Is there a bond in the 6fδ state of OH⁸⁺?

An electron in ℝ³ has H = −½Δ − 8/r_A − 1/r_B in atomic units, with A and B fixed R apart. In ξ = (r_A+r_B)/R and η = (r_B−r_A)/R, the level that becomes 6f in the united atom, 6fδ, has axial angular momentum m = 2, 2 nodes in ξ and one node in η. With its energy E(R), does W = E + 8/R have a well, or dip under its limit at infinite R?

Bounds are rounded outwards (lower ones down, upper ones up), with distances after "good to" rounded up. The percentage and the limit on t come from the printed numbers, and are rounded down.

5dδ and 6fδ never cross, so at large R they end at −32/25 (n = 5 on A) and −8/9 (n = 6 on A), 6fδ with parabolic numbers n₁ = 2, n₂ = 1. There W ≈ −8/9 + 7/R + 9/(8R²) + 261/(32R³) (uncertified), which repels at long range through the charges 1 and 7 of the fragments.

With E = −2p²/R², 2r_Ar_B(H−E) is the sum of X = −∂(ξ²−1)∂ + 4/(ξ²−1) + p²(ξ²−1) − 9Rξ on ξ > 1 and Y = −∂(1−η²)∂ + 4/(1−η²) + p²(1−η²) − 7Rη on |η| < 1. X's third eigenvalue α and Y's second β grow with p and cancel at the level, so 6fδ lies above a trial energy exactly when α + β > 0 there. On Laguerre and Legendre series, X and Y are diagonal plus a sum of squares. Dropping the squares beyond a cut gives exact floors under α and β, and zeroing the coefficients beyond it gives ceilings. At R = 60, cuts at N Laguerre and L Legendre terms give:
N | L | W ≥ | W ≤ | above −8/9?
4 | 15 | −1.141 | −0.659 | undecided
4 | 17 | −0.913 | −0.711 | undecided
4 | 19 | −0.891 | −0.744 | undecided
4 | 21 | −0.826 | −0.762 | yes
4 | 24 | −0.778 | −0.770 | yes
4 | 27 | −0.773 | −0.771 | yes

By the virial theorem the product RE falls as R grows, with slope −⟨−½Δ⟩. So a floor under E at R keeps W ≥ −8/9 inwards as far as (RE + 8)/(−8/9). From R = 60:
E(60) ≥ −0.906, so RW ≥ 60×(−0.906) + 8 = −46.36, good to 52.2.
E(52.2) ≥ −0.908, so RW ≥ 52.2×(−0.908) + 8 = −39.3976, good to 44.4.
E(44.4) ≥ −0.911, so RW ≥ 44.4×(−0.911) + 8 = −32.4484, good to 36.6.
E(36.6) ≥ −0.916, so RW ≥ 36.6×(−0.916) + 8 = −25.5256, good to 28.8.
E(28.8) ≥ −0.922, so RW ≥ 28.8×(−0.922) + 8 = −18.5536, good to 20.9.
E(20.9) ≥ −0.934, so RW ≥ 20.9×(−0.934) + 8 = −11.5206, good to 13.
E(13) ≥ −0.957, so RW ≥ 13×(−0.957) + 8 = −4.441, good to 5.
E(5) ≥ −1.03, so RW ≥ 5×(−1.03) + 8 = 2.85, which isn't negative.
These 8 steps (90 ms) prove W ≥ −8/9 for all R ≤ 60. They exclude neither a well above −8/9 nor one beyond 60. The 7/R alone would allow steps of 7/(8/9) ≈ 7.88; the first is 7.8, and the shortest but the last 7.8.

At R = 60, E ≤ −0.9052 lies at least 0.0163 under −8/9, which is at least 12.2% of the repulsion 8/60. Multiplying both charges by t and dividing R by t multiplies E by t² and the repulsion by t³, so 6fδ would dip under its limit for t < 0.122.